Energy bounds for the spin-½ XX chain with bonds from the substitution A → AAAB, B → AA

An infinite chain has spins Sₙ of length ½ (ħ = 1). A bond of type A adds 0.25 (SˣₙSˣₙ₊₁ + SʸₙSʸₙ₊₁) to H, and one of type B adds SˣₙSˣₙ₊₁ + SʸₙSʸₙ₊₁. The letters are those of the infinite word that A → AAAB, B → AA generates. Bound the ground-state energy per site, e.

Bounds are rounded outwards (lower ones down, upper ones up). Gaps come from the printed bounds.

The word begins AAABAAABAAABAAAAABAAABAA. The letter counts transform by [[3, 2], [1, 0]], with leading eigenvalue (3 + √17)/2, so A and B have frequencies (−1 + √17)/4 and (5 − √17)/4. Counting longer words in the substituted ones gives theirs likewise. Share each term equally among the windows of three spins that hold it. H is the sum of the windows' operators, so e is at least the mean of their lowest levels.

bonds | frequency | operator | lowest level
AA | (−3 + √17)/2 | 0.125 (Sˣ₁Sˣ₂ + Sʸ₁Sʸ₂) + 0.125 (Sˣ₂Sˣ₃ + Sʸ₂Sʸ₃) | −√2/16 ≈ −0.0884
AB | (5 − √17)/4 | 0.125 (Sˣ₁Sˣ₂ + Sʸ₁Sʸ₂) + 0.5 (Sˣ₂Sˣ₃ + Sʸ₂Sʸ₃) | −√17/16 ≈ −0.2577
BA | (5 − √17)/4 | 0.5 (Sˣ₁Sˣ₂ + Sʸ₁Sʸ₂) + 0.125 (Sˣ₂Sˣ₃ + Sʸ₂Sʸ₃) | −√17/16 ≈ −0.2577

So e ≥ −0.1627.

On four spins equal shares give −0.1659. Shares may depend on the word, if they still add up along the chain. These optimized and rounded ones do better:

bonds | frequency | operator | lowest level
AAA | (−11 + 3√17)/4 | 0.05 (Sˣ₁Sˣ₂ + Sʸ₁Sʸ₂) + 0.15 (Sˣ₂Sˣ₃ + Sʸ₂Sʸ₃) + 0.05 (Sˣ₃Sˣ₄ + Sʸ₃Sʸ₄) | −√13/40 ≈ −0.0901
AAB | (5 − √17)/4 | 0.05 (Sˣ₁Sˣ₂ + Sʸ₁Sʸ₂) + 0.1 (Sˣ₂Sˣ₃ + Sʸ₂Sʸ₃) + 0.3 (Sˣ₃Sˣ₄ + Sʸ₃Sʸ₄) | −√53/40 ≈ −0.1820
ABA | (5 − √17)/4 | 0.1 (Sˣ₁Sˣ₂ + Sʸ₁Sʸ₂) + 0.4 (Sˣ₂Sˣ₃ + Sʸ₂Sʸ₃) + 0.1 (Sˣ₃Sˣ₄ + Sʸ₃Sʸ₄) | −√5/10 ≈ −0.2236
BAA | (5 − √17)/4 | 0.3 (Sˣ₁Sˣ₂ + Sʸ₁Sʸ₂) + 0.1 (Sˣ₂Sˣ₃ + Sʸ₂Sʸ₃) + 0.05 (Sˣ₃Sˣ₄ + Sʸ₃Sʸ₄) | −√53/40 ≈ −0.1820

So e ≥ −0.1597.

On five spins equal shares give −0.1580. These optimized and rounded ones do better:

bonds | frequency | operator | lowest level
AAAA | −4 + √17 | 0.02 (Sˣ₁Sˣ₂ + Sʸ₁Sʸ₂) + 0.1 (Sˣ₂Sˣ₃ + Sʸ₂Sʸ₃) + 0.12 (Sˣ₃Sˣ₄ + Sʸ₃Sʸ₄) + 0.01 (Sˣ₄Sˣ₅ + Sʸ₄Sʸ₅) | −0.08677
AAAB | (5 − √17)/4 | 0.02 (Sˣ₁Sˣ₂ + Sʸ₁Sʸ₂) + 0.06 (Sˣ₂Sˣ₃ + Sʸ₂Sʸ₃) + 0.02 (Sˣ₃Sˣ₄ + Sʸ₃Sʸ₄) + 0.02 (Sˣ₄Sˣ₅ + Sʸ₄Sʸ₅) | −(1 + √11)/100 ≈ −0.04317
AABA | (5 − √17)/4 | 0.06 (Sˣ₁Sˣ₂ + Sʸ₁Sʸ₂) + 0.12 (Sˣ₂Sˣ₃ + Sʸ₂Sʸ₃) + 0.48 (Sˣ₃Sˣ₄ + Sʸ₃Sʸ₄) + 0.09 (Sˣ₄Sˣ₅ + Sʸ₄Sʸ₅) | −0.28238
ABAA | (5 − √17)/4 | 0.1 (Sˣ₁Sˣ₂ + Sʸ₁Sʸ₂) + 0.48 (Sˣ₂Sˣ₃ + Sʸ₂Sʸ₃) + 0.12 (Sˣ₃Sˣ₄ + Sʸ₃Sʸ₄) + 0.07 (Sˣ₄Sˣ₅ + Sʸ₄Sʸ₅) | −0.28828
BAAA | (5 − √17)/4 | 0.02 (Sˣ₁Sˣ₂ + Sʸ₁Sʸ₂) + 0.02 (Sˣ₂Sˣ₃ + Sʸ₂Sʸ₃) + 0.06 (Sˣ₃Sˣ₄ + Sʸ₃Sʸ₄) + 0.01 (Sˣ₄Sˣ₅ + Sʸ₄Sʸ₅) | −0.04173

So e ≥ −0.1544.

From above, cut the chain into blocks in symmetrized ground states, so that cut bonds average to zero. For example, open blocks have ground energies −0.125 for A, −0.500 for B, −0.280 for AAA, −0.637 for AAB and −0.559 for ABA. Optimized cuts give e ≤ −0.1446 for blocks of up to 2 spins, −0.1484 for 4, −0.1497 for 6, −0.1503 for 8, −0.1508 for 10, −0.1510 for 12 and −0.1512 for 14. With up to six, the main blocks are AABAA (34% of the spins), BAAAA (24%) and BAAAB (24%). After 5 substitutions A and B become blocks of 634 and 356 spins that tile the chain with the frequencies of A and B. On them, matrix-product states of bond dimension 16 have energies of at most −96.10 and −54.08, so the mean energy over the mean length gives e ≤ −0.1516.

In the optimized lower bounds below, each window may pass to the next any operator on their common spins, which can beat the shares printed above. A gap is the distance to −0.1516, as a fraction of |e| ≈ 0.1516.

spins | words | equal shares | gap | optimized | gap | time
3 | 3 | −0.1627 | 7.3% | −0.1627 | 7.3% | 0.1 s
4 | 4 | −0.1659 | 9.4% | −0.1591 | 4.9% | 0.2 s
5 | 5 | −0.1580 | 4.2% | −0.1541 | 1.6% | 0.4 s
6 | 7 | −0.1589 | 4.8% | −0.1537 | 1.4% | 1 s
7 | 8 | −0.1562 | 3.0% | −0.1527 | 0.73% | 10 s

Hence −0.1527 ≤ e ≤ −0.1516. The lower bound comes from the optimized windows of seven spins in this table, by a separate certificate that is not printed.